Model of an ion on its first red and second blue sidebands: which of two sectors lies lower

A doublet (σz = ±1, σ₊ = σ₋† = |↑⟩⟨↓|) couples to an untruncated oscillator a. In units of a's quantum,
H = a†a + σz + 1.5(aσ₊ + a†σ₋) + 0.2(a†²σ₊ + a²σ₋).
E₁ is the lowest energy among the states that H connects to |0,↓⟩ (no quanta), and E₂ the same for |0,↑⟩. Enclose E₂ − E₁.

Bounds are rounded outwards (lower ones down, upper ones up), and pivots are rounded down. Gaps come from the printed numbers.

First sector. aσ₊ annihilates |0,↓⟩, and a†²σ₊ and a†σ₋ alternately generate |0,↓⟩, |2,↑⟩, |3,↓⟩, |5,↑⟩, |6,↓⟩, …. In this chain d(n) = ⟨n|H|n⟩ and β(n) = ⟨n−1|H|n⟩², counting sites from 0.
|3j,↓⟩: d(2j) = 3j − 1, β(2j) = 2.25(3j).
|3j+2,↑⟩: d(2j+1) = (3j+2) + 1 = 3j + 3, β(2j+1) = 0.04(3j+2)(3j+1).
Thus d = −1, 3, 2, 6, 5, 9, 8, 12, … and β = 0, 0.08, 6.75, 0.8, 13.5, 2.24, 20.25, 4.4, ….

Second sector. a²σ₋ annihilates |0,↑⟩, and a†σ₋ and a†²σ₊ alternately generate |0,↑⟩, |1,↓⟩, |3,↑⟩, |4,↓⟩, |6,↑⟩, ….
|3j,↑⟩: d(2j) = 3j + 1, β(2j) = 0.04(3j)(3j−1).
|3j+1,↓⟩: d(2j+1) = (3j+1) − 1 = 3j, β(2j+1) = 2.25(3j+1).
Thus d = 1, 0, 4, 3, 7, 6, 10, 9, … and β = 0, 2.25, 0.24, 9, 1.2, 15.75, 2.88, 22.5, ….

In the second sector, ψ = (35, −50, 9, −6, 1) has Σψ² = 3843 and Σdψ² = 1225 + 324 + 108 + 7 = 1664, and the links subtract 2(1750√2.25 + 450√0.24 + 54√9 + 6√1.2) ≥ 6028, so ⟨H⟩ ≤ (1664 − 6028)/3843 ≤ −1.135. For any weight q > 0, a link can lower the energy by at most qψ(n)² + (β/q)ψ(n−1)², by a completed square. So H ≥ diag R, with R(n) = d(n) − q(n) − β(n+1)/q(n+1) and q(0) = 0. In the first sector, q(2j) = 0.9(3j) and q(2j+1) = 0.8(3j+2) give
R(2j) = 3j − 1 − 0.9(3j) − 0.05(3j+1) = 0.15j − 1.05,
R(2j+1) = 3j + 3 − 0.8(3j+2) − 2.5 = 0.6j − 1.1.
Beyond site 3, R(n) ≥ R(4) = −0.75 ≥ x = −1.049, so there the pivots of H − x, eliminated inwards by p(n) = d(n) − x − β(n+1)/p(n+1), are at least q(n). From q(4) = 5.4, rounding down:
p(3): 7.049 − 13.5/5.4 → 4.549
p(2): 3.049 − 0.8/4.549 → 2.873
p(1): 4.049 − 6.75/2.873 → 1.699
p(0): 0.049 − 0.08/1.699 → 0.001
All are positive, so E₁ ≥ −1.049 > −1.135 ≥ E₂.

Conversely, for E₁, ψ = (50, −8, 7, −1) has Σψ² = 2614 and Σdψ² = −2500 + 192 + 98 + 6 = −2204, and the links subtract 2(400√0.08 + 56√6.75 + 7√0.8) ≥ 529.7, so ⟨H⟩ ≤ (−2204 − 529.7)/2614 ≤ −1.045. For E₂, q(2j) = 0.8(3j) and q(2j+1) = 0.9(3j+1) give
R(2j) = 3j + 1 − 0.8(3j) − 2.5 = 0.6j − 1.5,
R(2j+1) = 3j − 0.9(3j+1) − 0.05(3j+2) = 0.15j − 1.
Beyond site 4, R(n) ≥ R(5) = −0.7 ≥ x = −1.138, and from q(5) = 6.3:
p(4): 8.138 − 15.75/6.3 → 5.638
p(3): 4.138 − 1.2/5.638 → 3.925
p(2): 5.138 − 9/3.925 → 2.845
p(1): 1.138 − 0.24/2.845 → 1.053
p(0): 2.138 − 2.25/1.053 → 0.001
Hence 0.086 ≤ E₁ − E₂ ≤ −1.045 + 1.138 = 0.093.

With more digits, and the two gaps' sum relative to the splitting of about 0.0901:
last site kept | E₁ | E₂ | both gaps/splitting | decided | time
1 | [−1.052, −1.019] | [−1.148, −1.081] | 1.1 | yes | 5 ms
2 | [−1.0477, −1.0438] | [−1.142, −1.112] | 0.38 | yes | 5 ms
4 | [−1.04706, −1.04695] | [−1.13719, −1.13646] | 0.0093 | yes | 7 ms
5 | [−1.047040, −1.047016] | [−1.137116, −1.137064] | 8.4e-4 | yes | 6 ms
7 | [−1.04703801, −1.04703775] | [−1.13710576, −1.13710512] | 1.0e-5 | yes | 6 ms
So −0.09006801 ≤ E₂ − E₁ ≤ −0.09006711 from the last row, against 1 without the coupling. The last row's upper states have ⟨a†a⟩ ≈ 0.123 and ⟨σz⟩ ≈ −0.946, against ⟨a†a⟩ ≈ 0.755 and ⟨σz⟩ ≈ −0.321 (uncertified).

With the couplings scaled by λ:
λ | E₂ − E₁
0.25 | [0.872, 0.873]
0.5 | [0.591, 0.592]
0.75 | [0.257, 0.258]
1 | [−0.0901, −0.0900]
1.25 | [−0.325, −0.324]
1.5 | [−0.160, −0.159]
2 | [0.00461, 0.00462]
Both levels are continuous in λ, so they cross between λ = 0.75 and 1, and again between 1.5 and 2.